Exactly solvable pieces for the spin-1/2 Heisenberg model on the J₁–J₂ body-centred cubic lattice, J = (1, 3/4)

Spins 1/2 sit on the infinite J₁–J₂ body-centred cubic lattice. Its 3D cell has one site (A), and A(1,0,0) is A shifted by (1,0,0) cells. Each cell's seven bonds form two symmetry classes:
class 1, J₁ = 1: A–A(1,0,0), A–A(0,1,0), A–A(0,0,1), A–A(1,1,1) (first neighbours, making a connected net)
class 2, J₂ = 3/4: A–A(1,1,0), A–A(1,0,1), A–A(0,1,1) (second neighbours, making separate nets)
H = Σ J Sᵢ·Sⱼ counts each bond once, with ħ = 1. Bound the ground-state energy per site, e.

Decimal bounds are rounded outwards (lower ones down, upper ones up). Gaps and percentages come from the printed numbers.

Let cₖ be the mean of ⟨S·S⟩ over class k. The classes have 4 and 3 bonds per site, so e = 4c₁ + (9/4)c₂. An operator inequality on a small piece, averaged over its symmetry copies, constrains c₁ and c₂ in any state. Minimizing e under such constraints gives a lower bound. A piece's sites are numbered as listed, and a sum of spins shares its letter with its quantum number.

Single bonds allow −3/4 ≤ c₁, c₂ ≤ 1/4, so e ≥ −75/16, with the optimum c = (−3/4, −3/4).

Stars.
(a) On the eight-arm star {A, A(1,0,0), A(−1,0,0), A(0,1,0), A(0,−1,0), A(0,0,1), A(0,0,−1), A(1,1,1), A(−1,−1,−1)}, K = S₂+…+S₉ and T = S₁+K give S₁·K = (1/2)T(T+1) − (1/2)K(K+1) − 3/8, with minimum −5/2 at (K, T) = (4, 7/2) (next −2 at (3, 5/2), then −3/2 at (2, 3/2)). Its eight bonds of class 1 give 8c₁ ≥ −5/2, which the last optimum's −6 violates.
(b) On the 14-arm star {A, A(1,0,0), A(−1,0,0), A(0,1,0), A(0,−1,0), A(0,0,1), A(0,0,−1), A(1,1,0), A(−1,−1,0), A(1,0,1), A(−1,0,−1), A(0,1,1), A(0,−1,−1), A(1,1,1), A(−1,−1,−1)}, K = S₂+…+S₁₅ and T = S₁+K give S₁·K = (1/2)T(T+1) − (1/2)K(K+1) − 3/8, with minimum −4 at (K, T) = (7, 13/2) (next −7/2 at (6, 11/2), then −3 at (5, 9/2)). Its eight class-1 and six class-2 bonds give 8c₁ + 6c₂ ≥ −4, which the last optimum's −21/2 violates.
By (a) and (b), e = (1/8)(8c₁) + (3/8)(8c₁ + 6c₂) ≥ −5/16 − 3/2 = −29/16, now at c = (−5/16, −1/4).

Simplices.
(c) On the triangle {A, A(1,0,0), A(0,0,−1)}, T = S₁+S₂+S₃ gives S₁·S₂ + S₁·S₃ + S₂·S₃ = (1/2)T(T+1) − 9/8, with minimum −3/4 at T = 1/2 (next 3/4 at 3/2). Its bonds 1–2, 1–3 (class 1) and 2–3 (class 2) give 2c₁ + c₂ ≥ −3/4, which the last optimum's −7/8 violates.
The new optimum also rests on a piece of an earlier kind.
(d) On the six-arm star {A, A(1,1,0), A(−1,−1,0), A(1,0,1), A(−1,0,−1), A(0,1,1), A(0,−1,−1)}, K = S₂+…+S₇ and T = S₁+K give S₁·K = (1/2)T(T+1) − (1/2)K(K+1) − 3/8, with minimum −2 at (K, T) = (3, 5/2) (next −3/2 at (2, 3/2), then −1 at (1, 1/2)). Its six bonds of class 2 give 6c₂ ≥ −2, which the last optimum's −3/2 satisfies.
By (d) and (c), e = (1/24)(6c₂) + 2(2c₁ + c₂) ≥ −1/12 − 3/2 = −19/12, now at c = (−5/24, −1/3).

Complete multipartite pieces.
(e) On the triangular bipyramid {A, A(1,0,0), A(0,−1,−1), A(0,−1,0), A(0,0,−1)}, K = S₄+S₅ and T = S₁+S₂+S₃+K give S₁·S₂ + S₁·S₃ + S₁·K + S₂·S₃ + S₂·K + S₃·K = (1/2)T(T+1) − (1/2)K(K+1) − 9/8, with minimum −7/4 at (K, T) = (1, 1/2) (next −3/4 at (0, 1/2), then −1/4 at (1, 3/2)). Its bonds 1–2, 1–4, 1–5, 2–3, 3–4, 3–5 (class 1) and 1–3, 2–4, 2–5 (class 2) give 6c₁ + 3c₂ ≥ −7/4, which the last optimum's −9/4 violates.
By (d) and (e), e = (1/24)(6c₂) + (2/3)(6c₁ + 3c₂) ≥ −1/12 − 7/6 = −5/4, now at c = (−1/8, −1/3).

Pieces with weighted inner bonds.
(f) On the 6-site piece {A, A(1,1,0), A(1,0,0), A(0,1,0), A(0,0,−1), A(1,1,1)}, K = S₁+S₂, L = S₃+S₄, M = S₅+S₆, N = L+M and T = K+N give 2K·N + L·M + 3S₁·S₂ = T(T+1) − (1/2)N(N+1) − (1/2)M(M+1) − (1/2)L(L+1) + (1/2)K(K+1) − 9/4, with minimum −17/4 at (K, L, M, N, T) = (0, 1, 1, 0, 0), (1, 1, 1, 1, 0) and (1, 1, 1, 2, 1) (next −13/4 at (0, 1, 1, 1, 1) and (1, 0, 1, 1, 0)), up to swapping like groups of sites. Its eight class-1 and five class-2 bonds, counted with their weights, give 16c₁ + 7c₂ ≥ −17/4, which the last optimum's −13/3 violates.
(g) On the 8-site piece {A, A(1,0,0), A(0,−1,0), A(0,0,−1), A(1,1,0), A(1,0,1), A(0,−1,−1), A(1,1,1)}, K = S₁+S₂, L = S₃+…+S₈ and T = K+L give K·L + 4S₁·S₂ = (1/2)T(T+1) − (1/2)L(L+1) + (3/2)K(K+1) − 3, with minimum −3 at (K, L, T) = (0, 0, 0), (0, 1, 1), (0, 2, 2), (0, 3, 3) and (1, 3, 2) (next −2 at (1, 2, 1)). Its seven class-1 and six class-2 bonds, counted with their weights, give 10c₁ + 6c₂ ≥ −3, which the last optimum's −13/4 violates.
By (f) and (g), e = (3/52)(16c₁ + 7c₂) + (4/13)(10c₁ + 6c₂) ≥ −51/208 − 12/13 = −243/208, now at c = (−9/52, −11/52).

Trial states give upper bounds.
Point the spins in a plane, and turn them by 90°, 90° and 90° per cell along the three axes. Then c₁ = (1/4)cos 90° and c₂ = (1/4)cos 180°, so e ≤ −9/16 = −0.5625.
Put A up, reversing with each step along the first, second or third axis. Then 4 of 4 and 0 of 3 bonds are antiparallel, so c = (−1/4, 1/4) and e ≤ −7/16 = −0.4375.
On each antiparallel bond, with i up and j down, now apply exp(−2iθ SˣᵢSʸⱼ), and write s = sin θ, u = cos θ. These gates commute, and a partner of spin S shortens a site's mean spin by u^(2S). Summing 2S over a site's partners gives m = 8. With g = uᵐ⁻¹, a gated bond's ⟨S·S⟩ is multiplied by gᵢgⱼ + s(gᵢ + gⱼ), and any other's by u^(2S) for each partner that its ends don't share:
  c₁ = −(1/4)u¹⁴ − (1/2)su⁷
  c₂ = (1/4)u⁸
At s = 0.18, c ≈ (−0.2787, 0.2191) and e ≤ −0.6218.
Or isolate the braced square {A(0,1,0), A(0,0,1), A, A(0,1,1)}, repeated by (1,2,1), (1,0,1) and (1,0,−1). Rotation-averaged ground states make all other bonds vanish. On {A(0,1,0), A(0,0,1), A, A(0,1,1)}, K = S₁+S₂, L = S₃+S₄ and T = K+L give K·L + (3/4)S₃·S₄ = (1/2)T(T+1) − (1/8)L(L+1) − (1/2)K(K+1) − 9/16, with minimum −29/16 at (K, L, T) = (1, 1, 0). So e ≤ (−29/16)/4 = −29/64 < −0.4531.

Each row keeps the pieces above it, except in the last column. Gaps run from the exact fractions above to the −0.6218 of the gated state, relative to its magnitude.
pieces added | inequalities kept for these pieces (the strongest for each left side) | e ≥ | gap | e ≥ from these and single bonds
single bonds | 4 | −4.6875 | 654% | −4.6875
stars | 6 | −1.8125 | 191% | −1.8125
simplices | 1 | −1.5834 | 155% | −1.6875
complete multipartite pieces | 9 | −1.2500 | 101% | −1.2709
pieces with weighted inner bonds | 49 | −1.1683 | 88% | −1.1683
The last column also rests on:
  4c₁ + 4c₂ ≥ −2, from equal weights on the square pyramid {A(1,0,0), A, A(1,−1,0), A(1,0,1), A(0,−1,−1)}
  for simplices, e = (1/4)c₂ + 2(2c₁ + c₂) ≥ −3/16 − 3/2 = −27/16
  for complete multipartite pieces, e = (1/8)(4c₁ + 4c₂) + (7/12)(6c₁ + 3c₂) ≥ −1/4 − 49/48 = −61/48
Of the inequalities kept in all rows together, 57 aren't printed above, as no bound in the table needs them.

So −1.1683 ≤ e ≤ −0.6218. The gated state leaves slack 1.3245 in (f) and 1.5276 in (g). Multiplied by 3/52 and 4/13, that is 14% and 86% of the gap of 0.5465. With e ≤ −0.6218, single bonds and the lettered inequalities force −0.313 ≤ c₁ ≤ 0.033; c₂ ≥ −0.334.

Varying J₂ alone also uses:
  16c₁ + 4c₂ ≥ −4, from weights 2 (1–2, 1–3, 1–4, 1–5, 1–6, 1–7, 1–8, 1–9) and 1 (2–3, 4–5, 6–7, 8–9) on the four-triangle windmill {A, A(1,0,0), A(1,1,1), A(−1,0,0), A(−1,−1,−1), A(0,1,0), A(0,0,−1), A(0,−1,0), A(0,0,1)}
The bound is then a broken line:
J₂ | optimal c | e ≥
0 to 1/3 | (−5/16, 1/4) | −5/4 + (3/4)J₂
1/3 to 7/12 | (−11/48, −1/12) | −11/12 − (1/4)J₂
7/12 to 4/5 | (−9/52, −11/52) | −9/13 − (33/52)J₂
4/5 to 2 | (−1/10, −1/3) | −2/5 − J₂